Two-electron density-matrix bounds for cyclopropenethione (C₃H₂S) with C1–S at 1.9 Å, (8e, 8o)

The model geometry is planar C2v, with these bond lengths in Å: C1–S 1.62; C1–C2, C1–C3 1.43; C2–C3 1.33; C2–H1, C3–H2 1.09. Angle: H1–C2–C1 151°. From there C1–S is set to 1.9 Å, the pieces moving rigidly. H is the Coulomb Hamiltonian of 8 electrons in the 8 natural orbitals of a ¹A₁ CASSCF/cc-pVDZ solution, with 14 inner orbitals (8 a₁, 1 b₁, 5 b₂) kept full. This finite model is defined by its integrals in double precision, and its lower bounds say nothing about the continuum.

Orbitals (C2v labels; main atomic weights):
1 (a₁): σ(C2–C3); C2/C3 2p 80%, C2/C3 2s 14%
2 (b₁): π(C–C); C2/C3 2p 74%, C1 2p 24%
3 (a₁): σ(C1–S); S 3p 43%, C1 2p 28%
4 (b₁): mixed π; S 3p 78%, C1 2p 12%
5 (b₁): π*(C–S, C–C); C1 2p 61%, S 3p 20%
6 (a₂): π*(C2–C3); C2/C3 2p 99%
7 (a₁): σ*(C1–S); S 3p 55%, C1 2s 20%
8 (b₂): σ*(C2–C3); C2/C3 2p 59%, C2/C3 2s 34%

The determinant Φ with occupations |22220000⟩ lies at −512.1680 hartree. E is H's lowest singlet eigenvalue, in millihartree (mEh) from there, and −E will be called the correlation energy. How closely does each positivity condition bound E, and what does it forbid?

Energy bounds are rounded outwards (lower ones down, upper ones up). The gaps and percentages that follow come from the printed numbers, and are rounded down where marked ≥.

⟨H⟩ is linear in the one- and two-electron density matrices (the moments), so its minimum under conditions that every state obeys is a lower bound, here certified in interval arithmetic. The minimizing moments are called the optimum. With annihilators a, occupations n = a†a and their total N, ⟨B†B⟩ ≥ 0 for any linear combination B of monomials aa (D), a†a† (Q) or a†a (G). For aaa (T1) or a†aa (T2), the three-electron terms cancel in ⟨B†B + BB†⟩ ≥ 0. The moments are spin-invariant, and obey the sum rules ⟨X(N − 8)⟩ = ⟨XS_z⟩ = 0 for X = 1 or a†a. So the 8 electrons form 10 singlet and 18 triplet pairs, as do the 8 holes. The 334 distinct moments fill blocks of these sizes.
operators | A₁ | A₂ | B₁ | B₂
D, Q, spin 0 | 14 | 6 | 10 | 6
D, Q, spin 1 | 6 | 6 | 10 | 6
G, spin 0 | 20 | 12 | 20 | 12
G, spin 1 | 20 | 12 | 20 | 12
T1, spin 1/2 | 47 | 37 | 47 | 37
T1, spin 3/2 | 13 | 15 | 13 | 15
T2, spin 1/2 | 144 | 112 | 144 | 112
T2, spin 3/2 | 60 | 52 | 60 | 52

H couples Φ by V = 155 mEh to a function with occupations |22111010⟩ that lies Δ = 928 above it, so those two alone reach about Δ/2 − √(V² + Δ²/4) = −25. Full CI (480 ¹A₁ functions) gives a state Ψ with the leading weights |22220000⟩ 0.914, |22111010⟩ 0.018, |22202000⟩ 0.013, |20220200⟩ 0.012, |22020020⟩ 0.0099, |11220101⟩ 0.0082 and occupations 1.979, 1.951, 1.949, 1.942, 0.064, 0.047, 0.047, 0.021. Ψ proves E ≤ −104.988 and is numerically exact, so a lower bound's gap to that is its own slack. Among cheaper upper bounds, CISD (45 functions) gives −97.1, CISDT (149 functions) gives −99.2 and CISDTQ (331 functions) gives −104.71.

In the ladder, Pauli caps each spin orbital at one electron. An eigenvalue is the least value of a condition's mean square over B with coefficients of norm 1, and the last column has those below −10⁻⁵ of the next two conditions, at each optimum.
conditions | E ≥ | gap | gap over −E | seconds | eigenvalues
D | −4321 | 4216.012 | 4016% | 0.08 | Q −3.0, G −12
D+Pauli | −3080 | 2975.012 | 2834% | 0.1 | Q −1.0, G −6.0
DQ | −894 | 789.012 | 752% | 0.1 | G −3.0, T1 −0.50
DG | −125.4 | 20.412 | 19% | 0.2 | Q −0.029, T1 −0.031
DQG | −120.17 | 15.182 | 14% | 0.2 | T1 −0.018, T2 −0.031
DQG+T1 | −109.14 | 4.152 | 4.0% | 0.5 | T2 −0.0041
DQG+T2 | −105.710 | 0.722 | 0.69% | 2.0 | T1 −0.00003
DQG+T1+T2 | −105.707 | 0.719 | 0.68% | 2.2 | –

D alone lets orbital 1 [σ(C2–C3)] hold 3.98 electrons, and Pauli closes 29% of the D gap.

The D+Pauli optimum violates Q, for example on orbitals 1 [σ(C2–C3)] and 2 [π(C–C)]. For B = a†₁↑a†₂↓, B†B = (1−n₁↑)(1−n₂↓) = 1 − n₁↑ − n₂↓ + n₁↑n₂↓ has the mean 0.004 in Ψ, but −0.943 in that optimum. In all, Q closes 73% of the D+Pauli gap. Imposing this inequality alone gives E ≥ −2850, or 11% of the gain from Q. All of Q on these 2 orbitals gives E ≥ −2278, or 37% of that gain.

The DQ optimum violates G, for example on orbitals 3 [σ(C1–S)] and 6 [π*(C2–C3)]. For B = a†₃↑a₆↓, B†B = (1−n₃↑)n₆↓ = n₆↓ − n₃↑n₆↓ has the mean 0.001 in Ψ, but −1.177 in that optimum. In all, G closes 98% of the DQ gap. Imposing this inequality alone gives E ≥ −891, or 0.4% of the gain from G. All of G on these 2 orbitals gives E ≥ −890, or 0.5% of that gain.

The DG optimum violates Q, for example on orbitals 4 [mixed π] and 5 [π*(C–S, C–C)]. Take B₁ = a†₅↑a†₅↓, B₂ = a†₄↑a†₅↓ and B₃ = a†₄↑a†₄↓.
rounded mean of | Ψ | DG
B₁†B₁ = (1−n₅↑)(1−n₅↓) = 1 − n₅↑ − n₅↓ + n₅↑n₅↓ | 0.957 | 0.947
B₂†B₂ = (1−n₄↑)(1−n₅↓) = 1 − n₄↑ − n₅↓ + n₄↑n₅↓ | 0.013 | 0.022
B₃†B₃ = (1−n₄↑)(1−n₄↓) = 1 − n₄↑ − n₄↓ + n₄↑n₄↓ | 0.016 | 0.016
B₁†B₂ = −(1 − n₅↓)a†₄↑a₅↑ | 0.004 | −0.006
B₁†B₃ = a₅↓a₅↑a†₄↑a†₄↓ = a†₄↑a†₄↓a₅↓a₅↑ | −0.113 | −0.131
B₂†B₃ = −(1 − n₄↑)a†₄↓a₅↓ | −0.004 | −0.014
For B = B₁ + 2B₂ + 5B₃, the last column gives ⟨B†B⟩ = 0.947 + 4×0.022 + 25×0.016 − 4×0.006 − 10×0.131 − 20×0.014 = −0.179, against 0.215 in Ψ. In all, Q closes 26% of the DG gap. Imposing this 3×3 block alone gives E ≥ −125.2, or 3.8% of the gain from Q. All of Q on these 2 orbitals gives E ≥ −125.1, or 5.7% of that gain.

The DQG optimum violates T1, for example on orbitals 2 [π(C–C)], 4 [mixed π], 5 [π*(C–S, C–C)] and 6 [π*(C2–C3)]. Take B₁ = a₄↓a₄↑a₂↑, B₂ = a₅↓a₅↑a₂↑ and B₃ = a₆↓a₆↑a₂↑ (braces are anticommutators).
rounded mean of | Ψ | DQG
{B₁†, B₁} = n₂↑n₄↑n₄↓ + (1−n₂↑)(1−n₄↑)(1−n₄↓) = 1 − n₂↑ − n₄↑ − n₄↓ + n₂↑n₄↑ + n₂↑n₄↓ + n₄↑n₄↓ | 0.938 | 0.948
{B₂†, B₂} = n₂↑n₅↑n₅↓ + (1−n₂↑)(1−n₅↑)(1−n₅↓) | 0.037 | 0.011
{B₃†, B₃} = n₂↑n₆↑n₆↓ + (1−n₂↑)(1−n₆↑)(1−n₆↓) | 0.007 | 0.001
{B₁†, B₂} = [n₂↑ + (1−n₂↑)]a†₄↑a†₄↓a₅↓a₅↑ = a†₄↑a†₄↓a₅↓a₅↑ | −0.113 | −0.112
{B₁†, B₃} = [n₂↑ + (1−n₂↑)]a†₄↑a†₄↓a₆↓a₆↑ = a†₄↑a†₄↓a₆↓a₆↑ | −0.016 | 0.003
{B₂†, B₃} = [n₂↑ + (1−n₂↑)]a†₅↑a†₅↓a₆↓a₆↑ = a†₅↑a†₅↓a₆↓a₆↑ | 0.004 | 0.007
For B = B₁ + 6B₂ − 5B₃, the last column gives ⟨B†B + BB†⟩ = 0.948 + 36×0.011 + 25×0.001 − 12×0.112 − 10×0.003 − 60×0.007 = −0.425, against 1.009 in Ψ. In all, T1 closes 73% of the DQG gap. Imposing this 3×3 block alone gives E ≥ −119.97, or 1.8% of the gain from T1. All of T1 on these 4 orbitals gives E ≥ −118.11, or 19% of that gain.

The DQG optimum violates T2, for example on orbitals 3 [σ(C1–S)], 4 [mixed π], 5 [π*(C–S, C–C)] and 7 [σ*(C1–S)]. Take B₁ = a†₄↓a₅↑a₃↑ and B₂ = a†₅↓a₇↑a₅↑.
rounded mean of | Ψ | DQG
{B₁†, B₁} = n₃↑(1−n₄↓)n₅↑ + (1−n₃↑)n₄↓(1−n₅↑) = n₄↓ − n₃↑n₄↓ + n₃↑n₅↑ − n₄↓n₅↑ | 0.026 | 0.027
{B₂†, B₂} = n₅↑(1−n₅↓)n₇↑ + (1−n₅↑)n₅↓(1−n₇↑) | 0.007 | 0.002
{B₁†, B₂} = −[n₅↑ + (1−n₅↑)]a†₃↑a†₅↓a₇↑a₄↓ = −a†₃↑a†₅↓a₇↑a₄↓ | −0.012 | −0.015
In the last column the cross term's size exceeds the Cauchy–Schwarz limit √(0.027×0.002) = 0.007. For B = B₁ + 2B₂, ⟨B†B + BB†⟩ = 0.027 + 4×0.002 − 4×0.015 = −0.025, against 0.006 in Ψ. In all, T2 closes 95% of the DQG gap. Imposing this 2×2 block alone gives E ≥ −119.88, or 2.0% of the gain from T2. All of T2 on these 4 orbitals gives E ≥ −118.20, or 14% of that gain.

The DQG+T1 optimum violates T2, for example on orbitals 1 [σ(C2–C3)], 3 [σ(C1–S)], 6 [π*(C2–C3)] and 8 [σ*(C2–C3)]. Take B₁ = a†₆↓a₆↑a₁↑, B₂ = a†₈↓a₈↑a₃↑ and B₃ = a†₈↓a₈↑a₁↑, with {B₁†, B₂} = 0.
rounded mean of | Ψ | DQG+T1
{B₁†, B₁} = n₁↑n₆↑(1−n₆↓) + (1−n₁↑)(1−n₆↑)n₆↓ = n₆↓ + n₁↑n₆↑ − n₁↑n₆↓ − n₆↑n₆↓ | 0.00675 | 0.00767
{B₂†, B₂} = n₃↑n₈↑(1−n₈↓) + (1−n₃↑)(1−n₈↑)n₈↓ | 0.00507 | 0.00487
{B₃†, B₃} = n₁↑n₈↑(1−n₈↓) + (1−n₁↑)(1−n₈↑)n₈↓ | 0.00105 | 0.00103
{B₁†, B₃} = [n₁↑ + (1−n₁↑)]a†₆↑a†₈↓a₈↑a₆↓ = a†₆↑a†₈↓a₈↑a₆↓ | −0.00238 | −0.00286
{B₂†, B₃} = [n₈↑(1−n₈↓) − (1−n₈↑)n₈↓]a†₃↑a₁↑ = (n₈↑ − n₈↓)a†₃↑a₁↑ | −0.00090 | −0.00090
For B = 2B₁ + B₂ + 5B₃, the last column gives ⟨B†B + BB†⟩ = 4×0.00767 + 0.00487 + 25×0.00103 − 20×0.00286 − 10×0.00090 = −0.00490, against 0.00172 in Ψ. In all, T2 closes 83% of the DQG+T1 gap. Imposing this 3×3 block alone gains next to nothing. All of T2 on these 4 orbitals gains next to nothing.

The optima's moments, here and above, are uncertified. In this selection, n with no arrow counts both spins, and S is an orbital's spin.
rounded mean of | Ψ | DQG+T1+T2 | DQG+T1 | DQG | DQ
n₁ | 1.979 | 1.978 | 1.976 | 1.974 | 1.001
n₂ | 1.951 | 1.950 | 1.948 | 1.940 | 1.004
n₃ | 1.949 | 1.948 | 1.945 | 1.943 | 1.000
n₄ | 1.942 | 1.940 | 1.935 | 1.918 | 0.999
n₅ | 0.064 | 0.065 | 0.069 | 0.077 | 0.997
n₆ | 0.047 | 0.048 | 0.052 | 0.065 | 1.000
n₇ | 0.047 | 0.049 | 0.053 | 0.057 | 1.000
n₈ | 0.021 | 0.022 | 0.023 | 0.026 | 0.999
a†₅↑a†₅↓a₄↓a₄↑ | −0.113 | −0.113 | −0.114 | −0.112 | 0.000
a†₆↑a†₆↓a₂↓a₂↑ | −0.112 | −0.112 | −0.115 | −0.120 | 0.000
a†₇↑a†₇↓a₃↓a₃↑ | −0.102 | −0.104 | −0.107 | −0.115 | 0.000
S₃·S₇ | −0.015 | −0.015 | −0.016 | −0.015 | 0.000
S₄·S₅ | −0.013 | −0.013 | −0.015 | −0.014 | 0.001

So −105.707 ≤ E ≤ −104.988. CISD provably holds at least 97.1/120.17 ≥ 80.8% of the correlation energy by DQG, and 97.1/105.707 ≥ 91.8% by DQG+T1+T2.